Masses 1, 2, 10 and 10 with charges 1, 2, 1 and 2 in a 3D trap, at coupling 0.2

In the 3D continuum (ħ = 1), with no exchange symmetry imposed,
H = p₁²/2 + p₂²/4 + p₃²/20 + p₄²/20 + r₁²/2 + r₂² + r₃²/2 + r₄² + 0.4/r₁₂ + 0.2/r₁₃ + 0.4/r₁₄ + 0.4/r₂₃ + 0.8/r₂₄ + 0.4/r₃₄.
Bound the lowest energy E.

Final and intermediate bounds are rounded outwards (lower ones down, upper ones up), with their coefficients rounded in the safe direction. Gaps come from the printed bounds.

1. No repulsion. Dropping the positive repulsion leaves independent oscillators, so E ≥ (3/2)(1 + 1 + √10/10 + √5/5) ≥ 4.145.

2. Tangents. By convexity in r², g/r ≥ 3g/(2d) − gr²/(2d³):
d = 1.7: 0.4/r₁₂ ≥ 0.3529 − 0.082r₁₂²/2
d = 1.6: 0.2/r₁₃ ≥ 0.1875 − 0.049r₁₃²/2
d = 1.5: 0.4/r₁₄ ≥ 0.4 − 0.119r₁₄²/2
d = 1.3: 0.4/r₂₃ ≥ 0.4615 − 0.183r₂₃²/2
d = 1.3: 0.8/r₂₄ ≥ 0.9230 − 0.365r₂₄²/2
d = 1.2: 0.4/r₃₄ ≥ 0.5 − 0.232r₃₄²/2
The potential is then at least 2.8249 + Σ Kᵢⱼrᵢ·rⱼ/2, with K = [0.75, 0.082, 0.049, 0.119; 0.082, 1.37, 0.183, 0.365; 0.049, 0.183, 0.536, 0.232; 0.119, 0.365, 0.232, 1.284].

3. A sum of squares. For symmetric B and the mass matrix M, Σ ‖(∇ⱼ + (Br)ⱼ)ψ‖²/(2mⱼ) ≥ 0 says that the kinetic energy plus r·BM⁻¹Br/2 is at least (3/2)Σ Bᵢᵢ/mᵢ. B = [0.85, 0.05, 0.04, 0.09; 0.05, 1.63, 0.16, 0.3; 0.04, 0.16, 2.21, 0.36; 0.09, 0.3, 0.36, 3.46] leaves
K − BM⁻¹B = [0.02528, −0.00459, −0.00108, 0.00242; −0.00459, 0.02749, 0.00444, 0.00644; −0.00108, 0.00444, 0.02023, 0.00028; 0.00242, 0.00644, 0.00028, 0.02078],
which is diagonally dominant, hence nonnegative. Dropping it, E ≥ 2.8249 + (3/2)(0.85 + 1.63/2 + 2.21/10 + 3.46/10) ≥ 6.172.

4. A Gaussian trial state. In exp(−r·Cr/20), ⟨pᵢ²⟩ = 0.15Cᵢᵢ, and each Cartesian component has the covariance 5C⁻¹. A component of rᵢⱼ has the variance σ² = 5(C⁻¹ᵢᵢ + C⁻¹ⱼⱼ − 2C⁻¹ᵢⱼ), and ⟨1/rᵢⱼ⟩ = √(2/π)/σ. Take C = [8, 1, 1, 1; 1, 15, 2, 4; 1, 2, 20, 5; 1, 4, 5, 31], whose leading minors are 8, 119, 2337, 67506, with C⁻¹ = [8561, −483, −340, −159; −483, 4719, −312, −543; −340, −312, 3554, −522; −159, −543, −522, 2337]/67506.
Kinetic energy: 0.075(8 + 15/2 + 20/10 + 31/10) = 1.545
Trap: (15/2)(8561 + 2·4719 + 3554 + 2·2337)/67506 ≤ 2.9139
Repulsion: √(27002.4/π)·(0.4/√14246 + 0.2/√12795 + 0.4/√11216 + 0.4/√8897 + 0.8/√8142 + 0.4/√6935) ≤ 2.4853
So E ≤ 1.545 + 2.9139 + 2.4853 ≤ 6.945.

Result: 6.172 ≤ E ≤ 6.945. The gap is 27.6% of the trial energy's rise above step 1, 2.8.

Second case. With no exchange symmetry imposed,
H = p₁²/2 + p₂²/4 + p₃²/20 + p₄²/20 + r₁²/2 + r₂² + r₃²/2 + r₄² + 1/r₁₂ + 0.5/r₁₃ + 1/r₁₄ + 1/r₂₃ + 2/r₂₄ + 1/r₃₄.

1. No repulsion. As in the last case.

2. Tangents. By convexity in r², g/r ≥ 3g/(2d) − gr²/(2d³):
d = 2: 1/r₁₂ ≥ 0.75 − 0.125r₁₂²/2
d = 1.8: 0.5/r₁₃ ≥ 0.4166 − 0.086r₁₃²/2
d = 1.7: 1/r₁₄ ≥ 0.8823 − 0.204r₁₄²/2
d = 1.6: 1/r₂₃ ≥ 0.9375 − 0.245r₂₃²/2
d = 1.5: 2/r₂₄ ≥ 2 − 0.593r₂₄²/2
d = 1.5: 1/r₃₄ ≥ 1 − 0.297r₃₄²/2
The potential is then at least 5.9864 + Σ Kᵢⱼrᵢ·rⱼ/2, with K = [0.585, 0.125, 0.086, 0.204; 0.125, 1.037, 0.245, 0.593; 0.086, 0.245, 0.372, 0.297; 0.204, 0.593, 0.297, 0.906].

3. A sum of squares. B = [0.75, 0.08, 0.07, 0.18; 0.08, 1.4, 0.24, 0.59; 0.07, 0.24, 1.75, 0.49; 0.18, 0.59, 0.49, 2.58] leaves
K − BM⁻¹B = [0.01557, −0.0033, 0.00283, −0.00447; −0.0033, 0.01003, 0.00049, 0.00162; 0.00283, 0.00049, 0.00804, 0.00143; −0.00447, 0.00162, 0.00143, 0.0099],
which is diagonally dominant, hence nonnegative. Dropping it, E ≥ 5.9864 + (3/2)(0.75 + 1.4/2 + 1.75/10 + 2.58/10) ≥ 8.810.

4. A Gaussian trial state. Take C = [7, 1, 1, 2; 1, 13, 3, 6; 1, 3, 14, 6; 2, 6, 6, 24], whose leading minors are 7, 90, 1190, 23080, with C⁻¹ = [3396, −132, −120, −220; −132, 2044, −240, −440; −120, −240, 1880, −400; −220, −440, −400, 1190]/23080.
Kinetic energy: 0.075(7 + 13/2 + 14/10 + 24/10) = 1.2975
Trap: (15/2)(3396 + 2·2044 + 1880 + 2·1190)/23080 ≤ 3.8163
Repulsion: √(9232/π)·(1/√5704 + 0.5/√5516 + 1/√5026 + 1/√4404 + 2/√4114 + 1/√3870) ≤ 5.2260
So E ≤ 1.2975 + 3.8163 + 5.2260 ≤ 10.340.

Result: 8.810 ≤ E ≤ 10.340. The gap is 24.7% of the trial energy's rise above step 1, 6.195.